Weighted Anderson clusters for the spin-1 Heisenberg chain of linked triangles

Each cell n ∈ ℤ has spins aₙ, bₙ and cₙ of length 1 (ħ = 1), and

H = Σₙ [aₙ·bₙ + bₙ·cₙ + aₙ·cₙ + cₙ·aₙ₊₁].

Bound the ground-state energy per cell, e, by sharing each coupling among its copies in a finite cluster, equally and then optimally.

Gaps come from the printed, rounded bounds.

If the translates of K add up to H, then e is at least K's lowest level. All bounds are verified and rounded outwards. On the consecutive sites a₁, b₁, c₁, a₂, b₂ (written a₁…b₂), equal shares give

K = (1/2) (a₁·b₁ + a₂·b₂) + b₁·c₁ + a₁·c₁ + c₁·a₂.

The lowest sectors of K begin at −4.2924 for total spin 0 (6 multiplets), −4.253 for 1 (15), −3.873 for 2 (15) and −3.081 for 3 (10). The lowest is a root of 4λ³ + 26λ² + 40λ + 9. So e ≥ −4.293.

The lowest multiplet has ⟨a₁·b₁⟩ = −1.00 and ⟨a₂·b₂⟩ = −1.66. To first order, moving part of a positive coupling to a copy with a higher mean raises the level. Optimizing and rounding gives

K = a₁·b₁ + b₁·c₁ + a₁·c₁ + c₁·a₂.

The lowest sectors of K begin at −4 for total spin 0, −4 for 1, −4 for 2 and −3 for 3. So e ≥ −4. These shares leave b₂ out altogether.

Matrix-product states of bond dimension χ give e ≤ −3.555 (χ = 2), −3.660 (χ = 4), −3.735 (χ = 8), −3.736 (χ = 16) and −3.737 (χ = 32 to 48). For 8 of the 15 clusters tried, picked by their results, the table has the lower bound with equal shares, that level's total spin, and the bound with optimized shares. A gap is the distance to −3.737 as a fraction of |e| ≈ 3.737.

cluster | spins | states | equal shares | total spin | gap | optimized | gap | time
a₁…a₂ | 4 | 81 | −4 | degenerate | 7.0% | −4 | 7.0% | 0.01 s
a₁…b₂ | 5 | 243 | −4.293 | 0 | 15% | −4 | 7.0% | 0.04 s
b₁…c₂ | 5 | 243 | −4.293 | 0 | 15% | −4 | 7.0% | 0.04 s
c₁…a₃ | 5 | 243 | −3.845 | 1 | 2.9% | −3.845 | 2.9% | 0.01 s
b₁…a₃ | 6 | 729 | −4.560 | 0 | 22% | −3.845 | 2.9% | 0.1 s
a₁…a₃ | 7 | 2187 | −3.904 | 0 | 4.5% | −3.813 | 2.0% | 0.2 s
c₁…a₄ | 8 | 6561 | −3.816 | 0 | 2.1% | −3.787 | 1.3% | 0.4 s
b₁…a₄ | 9 | 19683 | −4.129 | 0 | 10% | −3.783 | 1.2% | 2 s

So −3.783 ≤ e ≤ −3.737. The lower bound comes from the row b₁…a₄, whose shares are listed below. The cluster a₁…b₂, which cuts c₀·a₁ on the left and b₂·c₂, a₂·c₂ on the right, leaves an optimized gap of 0.263, which is 2.4 times the 0.108 of c₁…a₃, which cuts b₁·c₁, a₁·c₁ on the left and a₃·b₃, a₃·c₃ on the right. On a₁…a₃ optimizing gains 0.091. With the rest kept equal, reweighting aₙ·bₙ alone recovers 19% of the unrounded gain; bₙ·cₙ alone, 5%; aₙ·cₙ alone, 35%; cₙ·aₙ₊₁ alone, 55% (separate gains need not add up).

On b₁…a₄, the rounded shares below, listed from left to right, prove e ≥ −3.783. At the optimum, some state of the lowest level gives all copies of a term one mean. The means are uncertified.

term | copies' means at equal shares | new shares | common mean at the optimum | trial state
aₙ·bₙ | −1.00, −1.60 | 0.48, 0.52 | −1.055 | −1.121
bₙ·cₙ | −1.79, −0.56, 0.38 | 0.01, 0.51, 0.48 | −1.052 | −1.121
aₙ·cₙ | −0.95, −0.75 | 0.5, 0.5 | −0.274 | −0.051
cₙ·aₙ₊₁ | −1.02, −1.07, −1.87 | 0.22, 0.57, 0.21 | −1.402 | −1.445

Periodic rings have the uncertified energies per cell −3.8445 for 2 cells (below [−3.783, −3.737]) and −3.7589 for 3 (inside).

With coupling J on cₙ·aₙ₊₁, the cluster a₁…b₂ has these rounded best shares. The upper bounds use χ ≤ 16.

J | equal-share bound | shares of aₙ·bₙ | e ≥ | e ≤
0.25 | −3.565 | 1, 0 | −3.088 | −3.043
0.5 | −3.734 | 1, 0 | −3.323 | −3.180
1.5 | −5 | 0.9, 0.1 | −4.826 | −4.504
2 | −5.781 | 0.8, 0.2 | −5.686 | −5.328